Weighted clusters for the spin-1 XXZ model with single-ion anisotropy on the bilayer square lattice, J = (1, 1), Δ = 2, D = 2

Spins 1 sit on the infinite bilayer square lattice. Its 2D cell has two sites (A1, A2), and A1(1,0) is A1 shifted by (1,0) cells. Each cell's five bonds form two symmetry classes:
class 1, J₁ = 1: A1–A1(1,0), A1–A1(0,1), A2–A2(1,0), A2–A2(0,1) (in a layer, making separate nets)
class 2, J₂ = 1: A1–A2 (rungs, making dimers)
H = Σ J (SˣᵢSˣⱼ + SʸᵢSʸⱼ + Δ SᶻᵢSᶻⱼ) + D Σ (Sᶻᵢ)² counts each bond once, with Δ = 2, D = 2 and ħ = 1. Bound the ground-state energy per site, e.

Bounds are rounded outwards (lower ones down, upper ones up), and the levels in the term-by-term sum down. Gaps and percentages come from the printed numbers.

Let t₁, t₂ be the means of ⟨SˣSˣ + SʸSʸ⟩ over each class, z₁, z₂ those of ⟨SᶻSᶻ⟩ over each class and q that of ⟨(Sᶻ)²⟩ over the sites. Then e = 2t₁ + 0.5 t₂ + 4z₁ + z₂ + 2q. One bond splits by its total Sᶻ, with levels −1 ± √3, −2, −1, 1, 2. (Sᶻ)² is 0 or 1. Term by term, e ≥ −(5/2) × 2.7321 > −6.8303.

Any state bounds e from above. These repeat a unit along the given cell vectors, perhaps with commuting or disjoint gates on top, so that interval arithmetic can evaluate them on the infinite lattice.
optimized unit | repeated by | e ≤
four unentangled spins | (1,1) (1,−1) | −3 + 10⁻⁶
one 8-site cluster | (2,0) (0,2) | −3.1090
two 10-site clusters joined by four 3-site and four 2-site gates | (3,−1) (1,3) | −3.1555

For Anderson's cluster bound, spread one cell's total couplings, 4 for t₁, 1 for t₂, 8 for z₁, 2 for z₂ and 4 for q, over the matching terms in a cluster, to make an operator W. Averaged over its symmetry copies, ⟨W⟩ = 2e in the ground state, so e ≥ λ/2 for its lowest eigenvalue λ. The weights can be tuned, and other terms added with weights that cancel over equivalent places, since neither changes that average. These are five of 19 clusters tried with tuned weights, each the best trade-off of bound and simplicity in its size range, except IV, picked as a weaker contrast:
I, a square: A1, A2, A2(1,0), A1(1,0)
II, A1 with four of its five neighbours: A1, A1(−1,0), A1(0,1), A1(0,−1), A2
III, A1 with its five neighbours: A1, A2, A1(1,0), A1(−1,0), A1(0,1), A1(0,−1)
IV, a square with two of its twelve neighbours: A1, A2, A2(1,0), A1(1,0), A1(−1,0), A2(−1,0)
V, A1 with its five neighbours and three further sites: A1, A1(−1,0), A1(1,0), A1(0,1), A1(0,−1), A2, A2(−1,0), A1(−1,1), A1(−1,−1)

The table has certified lower bounds on e, with the number of free weights in brackets. The gap is from a row's best bound to the best trial state's energy, relative to 4.4888, that state's depth below the infinite-temperature energy 4/3.
cluster | sites | bonds by class | equal weights | tuned weights | added pair terms | added three-site terms | gap | seconds
I | 4 | 2+2 | −4.2963 | none free | none free | none free | 25% | 0.2
II | 5 | 3+1 | −3.3778 | −3.2977 (5) | −3.2977 (9) | −3.2977 (20) | 3.2% | 0.4
III | 6 | 4+1 | −3.2888 | −3.2175 (2) | none free | none free | 1.4% | 1
IV | 6 | 4+3 | −3.5928 | −3.4469 (3) | −3.4469 (4) | −3.4467 (11) | 6.5% | 2
V | 9 | 9+2 | −3.3801 | −3.2117 (18) | −3.2048 (54) | not run | 1.1% | 51
On V, tuned weights close 75% of the gap from −3.3801 and added pair terms 3.1%. The 5 sites of II beat the 6 of IV by 0.149.

Number the sites of III from 1 to 6. Each row's terms share its weight evenly.
for | terms | equal weight | mean in a ground state of that W | tuned weight
t₁ | 1–3, 1–4, 1–5, 1–6 | 4 | −0.231 | 4
t₂ | 1–2 | 1 | −0.231 | 1
z₁ | 1–3, 1–4, 1–5, 1–6 | 8 | −0.934 | 8
z₂ | 1–2 | 2 | −0.934 | 2
q | 1 | 2/3 | 0.938 | −3.1
q | 2 | 2/3 | 0.987 | 1.4
q | 3, 4, 5, 6 | 8/3 | 0.987 | 5.7
Equal weights let q be 0.938 on site 1 but 0.987 on the equivalent site 2. Tuning gives these two terms the weights −3.1 and 1.4, and both means become 0.951 in a mixture of the tuned W's lowest states. For total Sᶻ = 2, 3, 4, 5, 6, W's lowest levels are −6.2755, −6.3437, −6.4360, 6.0067, 14.0000, and no other sector goes below the least of them. With these rounded weights, interval Cholesky factorization proves W ≥ −6.4361, so e ≥ −3.2181. The table's −3.2175 comes from a separate certificate, with the weights tuned to seven decimals.

The best lower bound is the table's entry for V with added pair terms, whose certificate isn't printed. So −3.2048 ≤ e ≤ −3.1555, which is 0.1555 to 0.2048 below the unentangled state's −3. Diagonalizing 10 sites with periods (2,−1) (1,2) gives an uncertified −0.9260, which the upper bound rules out for the infinite lattice.
uncertified mean | optimum of cluster V | best trial state | difference × coefficient in e
t₁ | −0.1931 | −0.1223 | 0.1416
t₂ | −0.1929 | −0.1466 | 0.0232
z₁ | −0.9282 | −0.9581 | −0.1196
z₂ | −0.9283 | −0.9591 | −0.0308
q | 0.9594 | 0.9770 | 0.0352
The last column adds up to 0.0496, which differs from cluster V's gap of 0.0493 owing to rounding.

Retuning cluster III, without added terms, at other values of D gives these bounds, beside some of its uncertified means:
D | e ≥ | q
0.5 | −4.6655 | 0.98
1 | −4.1792 | 0.97
1.5 | −3.6960 | 0.96
2.5 | −2.7466 | 0.93
3 | −2.2896 | 0.89
4 | −1.5299 | 0.47
Used as a trial state at another D, the original ground state has energy e + (q)(D − 2), which can't be below that row's bound. Since e ≤ −3.1555, D = 3 gives q ≥ (−2.2896 + 3.1555)/1 ≥ 0.865.